A pentagon in the magnetic field B = 2.5

The vertices are (0, 0), (2, 0), (5, 1), (2, 3) and (0, 3). Bound the lowest eigenvalue λ₁ of the continuum (−i∇ − A)², with curl A = B and hard walls.

Bounds, including that on |A|, are rounded outwards (lower ones down, upper ones up). Percentages come from the printed bounds.

The flux is 2.5×10.5/2π = 4.18 quanta. Take A = B(−0.7y + 1, 0.3x − 0.4).

corner | A/B | squared
(0, 0) | (1, −0.4) | 1.16
(2, 0) | (1, 0.2) | 1.04
(5, 1) | (0.3, 1.1) | 1.3
(2, 3) | (−1.1, 0.2) | 1.25
(0, 3) | (−1.1, −0.4) | 1.37

So |A| ≤ 1.18B, and by the triangle inequality no √λₙ moves faster than 1.18 per unit of B. If the bound so carried for level n exceeds Ritz value n − 1, Lehmann–Goerisch restores tight lower bounds below n. Each step thus spends at least one level. At B = 0, where Lehmann–Goerisch starts the chain from Liu's bound on a higher level, 2.0350 ≤ λ₁ ≤ 2.0351. Each row carries one bound to the next field, checks it against the Ritz value below it, and encloses λ₁ there.

at the old B | new B | carried bound | Ritz | λ₁
λ₃₄ ≥ 48.57 | 0.02 | (√48.57 − 0.0236)² ≥ 48.24 | λ₃₃ ≤ 46.46 | 2.035 to 2.036
λ₃₁ ≥ 44.47 | 0.04 | (√44.47 − 0.0236)² ≥ 44.15 | λ₃₀ ≤ 42.85 | 2.035 to 2.036
λ₂₇ ≥ 40.58 | 0.06 | (√40.58 − 0.0236)² ≥ 40.27 | λ₂₆ ≤ 38.42 | 2.035 to 2.036
λ₂₅ ≥ 37.00 | 0.12 | (√37.00 − 0.0708)² ≥ 36.14 | λ₂₄ ≤ 34.64 | 2.037 to 2.038
λ₂₂ ≥ 33.56 | 0.2 | (√33.56 − 0.0944)² ≥ 32.47 | λ₂₁ ≤ 31.07 | 2.041 to 2.042
λ₂₀ ≥ 30.08 | 0.26 | (√30.08 − 0.0708)² ≥ 29.30 | λ₁₉ ≤ 29.01 | 2.045 to 2.046
λ₁₉ ≥ 28.77 | 0.36 | (√28.77 − 0.118)² ≥ 27.51 | λ₁₈ ≤ 27.22 | 2.055 to 2.056
λ₁₇ ≥ 26.75 | 0.54 | (√26.75 − 0.2124)² ≥ 24.59 | λ₁₆ ≤ 24.24 | 2.080 to 2.081
λ₁₅ ≥ 23.63 | 0.72 | (√23.63 − 0.2124)² ≥ 21.61 | λ₁₄ ≤ 21.39 | 2.114 to 2.115
λ₁₄ ≥ 21.30 | 0.76 | (√21.30 − 0.0472)² ≥ 20.86 | λ₁₃ ≤ 20.60 | 2.123 to 2.124
λ₁₃ ≥ 20.49 | 0.82 | (√20.49 − 0.0708)² ≥ 19.85 | λ₁₂ ≤ 19.60 | 2.138 to 2.139
λ₁₂ ≥ 19.54 | 1 | (√19.54 − 0.2124)² ≥ 17.70 | λ₁₁ ≤ 17.57 | 2.188 to 2.189
λ₁₁ ≥ 17.49 | 1.1 | (√17.49 − 0.118)² ≥ 16.51 | λ₁₀ ≤ 16.28 | 2.219 to 2.220
λ₁₀ ≥ 16.25 | 1.18 | (√16.25 − 0.0944)² ≥ 15.49 | λ₉ ≤ 15.29 | 2.247 to 2.248
λ₉ ≥ 15.24 | 1.4 | (√15.24 − 0.2596)² ≥ 13.28 | λ₈ ≤ 13.04 | 2.331 to 2.332
λ₈ ≥ 13.02 | 1.54 | (√13.02 − 0.1652)² ≥ 11.85 | λ₇ ≤ 11.78 | 2.392 to 2.393
λ₇ ≥ 11.72 | 1.6 | (√11.72 − 0.0708)² ≥ 11.24 | λ₆ ≤ 11.10 | 2.419 to 2.421
λ₆ ≥ 11.09 | 1.96 | (√11.09 − 0.4248)² ≥ 8.441 | λ₅ ≤ 8.323 | 2.604 to 2.605
λ₅ ≥ 8.309 | 2 | (√8.309 − 0.0472)² ≥ 8.039 | λ₄ ≤ 7.988 | 2.626 to 2.627
λ₄ ≥ 7.978 | 2.38 | (√7.978 − 0.4484)² ≥ 5.646 | λ₃ ≤ 5.620 | 2.857 to 2.859
λ₃ ≥ 5.605 | 2.5 | (√5.605 − 0.1416)² ≥ 4.954 | λ₂ ≤ 3.982 | 2.93728 to 2.93734

After 21 steps with 586 quintic functions (13 s), 2.93728 ≤ λ₁ ≤ 2.93734, a width of 0.0066% of the magnetic shift, which is about 2.93734 − 2.0350 = 0.90234. Also 3.980 ≤ λ₂ ≤ 3.982. The Landau bound λ₁ ≥ B reaches 85% of λ₁, and the diamagnetic bound, which is the field-free 2.0350, reaches 69%. Uncertified, the field-free state has the position covariance C ≈ [0.415, −0.024; −0.024, 0.264], so its shift B² det C/tr C ≈ 1.00 in the best linear gauge is 1.11 times the true one.